Which solvable potential comes closest to a sum of inverse powers in five dimensions?

In the continuum in five dimensions, H = −∇² + V(r) (ħ = 1, mass ½), with V(r) = −4/√r + 6/r. With n radial nodes, bound the levels (n = 0, ℓ = 0), (n = 0, ℓ = 1), (n = 0, ℓ = 2) and (n = 2, ℓ = 0) by pointwise comparison with solvable potentials. Errors, in brackets, are relative to the binding energy.

Bounds are rounded outwards (lower ones down, upper ones up). Errors and the gap come from the printed numbers.

Let U be V plus the centrifugal term. If U − W ≥ c everywhere, min–max puts each level above c plus W's level, and U − W ≤ c puts it below. Each c is proved in interval arithmetic, for rounded parameters. Only some of the forms tried are listed. On each side the last is the best, leaving aside any that barely improves on a simpler one. Errors are measured from the middle of the node count's interval.

For n = 0, ℓ = 0, U = −4/√r + 6/r + 2/r², and a validated node count gives −0.60587 < E < −0.60586.
- The Coulomb form, W = s(s − 1)/r² − b/r, has the level −b²/(2n + 2s)². With s = 2 and b = 0.712: W = 2/r² − 0.712/r and U − W ≥ −0.596, tightest at r ≈ 11. Adding −(0.712/4)² ≈ −0.0317 gives E ≥ −0.628 (3.7%).
- The Morse form, W = α²b²(e^(−2α(r − s)) − 2e^(−α(r − s))), has the level −α²(b − n − ½)² if b > n + ½, on the whole line, which only lowers it. With α = 0.13, s = 10.3 and b = 2.48: W = 0.10394176[e^(−0.26(r − 10.3)) − 2e^(−0.13(r − 10.3))] and U − W ≥ −0.54174, tightest at r ≈ 8.3 and 16. Adding −(0.13·1.98)² ≈ −0.06625 gives E ≥ −0.6080 (0.35%).
- From below, the search found no gain from moving s away from 2 in the Coulomb form.
- Kratzer, with s = 10.2 and b = 15.5: W = 93.84/r² − 15.5/r and U − W ≤ 0.0012, tightest at r ≈ 13. Adding −(15.5/20.4)² ≈ −0.5773 gives E ≤ −0.576 (4.9%).
- The trigonometric Rosen–Morse form, W = s(s − 1)α²/sin²(αr) − bα cot(αr), has the level −b²/(2n + 2s)² + α²(n + s)² inside a wall at π/α. With α = 0.063, s = 4.21 and b = 2.29: W = 0.0536374629/sin²(0.063r) − 0.14427 cot(0.063r) and U − W ≤ −0.60112, tightest at r ≈ 17. Adding 0.26523² − (2.29/8.42)² ≈ −0.00362 gives E ≤ −0.6047 (0.19%).
The gap is 0.54%. This is how far the two best curves lie from U:
r | 6.2 | 9.1 | 13 | 17 | 22
probability inside r | 2% | 15% | 52% | 84% | 98%
Morse, below | 0.00749 | 0.00022 | 0.00055 | 0.00026 | 0.00626
trigonometric Rosen–Morse, above | 0.00517 | 0.00023 | 0.00055 | 0.00001 | 0.00337

For n = 0, ℓ = 1, U = −4/√r + 6/r + 6/r², and a validated node count gives −0.579436 < E < −0.579435.
- Coulomb, with s = 3 and b = 1.35: W = 6/r² − 1.35/r and U − W ≥ −0.5443, tightest at r ≈ 14. Adding −(1.35/6)² ≈ −0.0506 gives E ≥ −0.595 (2.7%).
- Morse, with α = 0.11, s = 12.3 and b = 2.93: W = 0.10387729[e^(−0.22(r − 12.3)) − 2e^(−0.11(r − 12.3))] and U − W ≥ −0.50969, tightest at r ≈ 10 and 19. Adding −(0.11·2.43)² ≈ −0.07145 gives E ≥ −0.5812 (0.30%).
- The pseudoharmonic form, W = s(s − 1)/r² + b²r², has the level b(4n + 2s + 1). With s = 3.66 and b = 0.0181: W = 9.7356/r² + 0.00032761r² and U − W ≤ −0.72309, tightest at r ≈ 15. Adding 0.0181·8.32 ≈ 0.150592 gives E ≤ −0.5724 (1.2%).
- Trigonometric Rosen–Morse, with α = 0.052, s = 5.04 and b = 2.89: W = 0.0550577664/sin²(0.052r) − 0.15028 cot(0.052r) and U − W ≤ −0.565171, tightest at r ≈ 19. Adding 0.26208² − (2.89/10.08)² ≈ −0.013515 gives E ≤ −0.57868 (0.13%).

For n = 0, ℓ = 2, U = −4/√r + 6/r + 12/r², and a validated node count gives −0.551103 < E < −0.551102.
- Coulomb, with s = 4 and b = 2.01: W = 12/r² − 2.01/r and U − W ≥ −0.4994, tightest at r ≈ 16. Adding −(2.01/8)² ≈ −0.0631 gives E ≥ −0.563 (2.2%).
- Morse, with α = 0.1, s = 14.7 and b = 3.05: W = 0.093025[e^(−0.2(r − 14.7)) − 2e^(−0.1(r − 14.7))] and U − W ≥ −0.4873, tightest at r ≈ 12 and 21. Adding −(0.1·2.55)² ≈ −0.06503 gives E ≥ −0.5524 (0.24%).
- The Pöschl–Teller form, W = α²s(s − 1)/sinh²(αr) − α²b(b + 1) sech²(αr), has the level −α²(b − s − 2n)² if b > s + 2n. With α = 0.041, s = 4 and b = 11.5: W = 0.020172/sinh²(0.041r) − 0.24164375 sech²(0.041r) and U − W ≥ −0.457439, tightest at r ≈ 14. Adding −(0.041·7.5)² ≈ −0.094556 gives E ≥ −0.55200 (0.16%).
- Pseudoharmonic, with s = 4.48 and b = 0.016: W = 15.5904/r² + 0.000256r² and U − W ≤ −0.70344, tightest at r ≈ 18. Adding 0.016·9.96 ≈ 0.15936 gives E ≤ −0.5440 (1.3%).
- Pöschl–Teller, with α = 0.021, s = 4.49 and b = 39.7: W = 0.0069105141/sinh²(0.021r) − 0.71256339 sech²(0.021r) and U − W ≤ 0.00132, tightest at r ≈ 17. Adding −(0.021·35.21)² ≈ −0.54673 gives E ≤ −0.5454 (1.0%).
- Trigonometric Rosen–Morse, with α = 0.043, s = 5.99 and b = 3.55: W = 0.0552667949/sin²(0.043r) − 0.15265 cot(0.043r) and U − W ≤ −0.529194, tightest at r ≈ 21. Adding 0.25757² − (3.55/11.98)² ≈ −0.021468 gives E ≤ −0.55066 (0.080%).

For n = 2, ℓ = 0, U = −4/√r + 6/r + 2/r², and a validated node count gives −0.50225 < E < −0.50224.
- Coulomb, with s = 2 and b = 2.01: W = 2/r² − 2.01/r and U − W ≥ −0.4994, tightest at r ≈ 16. Adding −(2.01/8)² ≈ −0.0631 gives E ≥ −0.563 (12%).
- Pöschl–Teller, with α = 0.037, s = 2 and b = 13.4: W = 0.002738/sinh²(0.037r) − 0.26416224 sech²(0.037r) and U − W ≥ −0.43622, tightest at r ≈ 13 and 31. Adding −(0.037·7.4)² ≈ −0.07497 gives E ≥ −0.5112 (1.8%).
- Morse, with α = 0.093, s = 11.1 and b = 4.6: W = 0.18301284[e^(−0.186(r − 11.1)) − 2e^(−0.093(r − 11.1))] and U − W ≥ −0.47098, tightest at r ≈ 7.5 and 28. Adding −(0.093·2.1)² ≈ −0.03814 gives E ≥ −0.5092 (1.4%).
- Pseudoharmonic, with s = 2.85 and b = 0.0113: W = 5.2725/r² + 0.00012769r² and U − W ≤ −0.6448, tightest at r ≈ 2.1 and 26. Adding 0.0113·14.7 ≈ 0.1661 gives E ≤ −0.478 (4.8%).
- Pöschl–Teller, with α = 0.016, s = 2.87 and b = 50.5: W = 0.0013739264/sinh²(0.016r) − 0.665792 sech²(0.016r) and U − W ≤ 0.0048, tightest at r ≈ 25. Adding −(0.016·43.63)² ≈ −0.4873 gives E ≤ −0.482 (4.0%).
- Trigonometric Rosen–Morse, with α = 0.04, s = 4.75 and b = 3.42: W = 0.0285/sin²(0.04r) − 0.1368 cot(0.04r) and U − W ≤ −0.50766, tightest at r ≈ 8.4 and 31. Adding 0.27² − (3.42/13.5)² ≈ 0.00872 gives E ≤ −0.4989 (0.67%).

By these comparisons, the step from (n = 0, ℓ = 2) up to (n = 2, ℓ = 0) is between 0.041 and 0.054, which proves their order.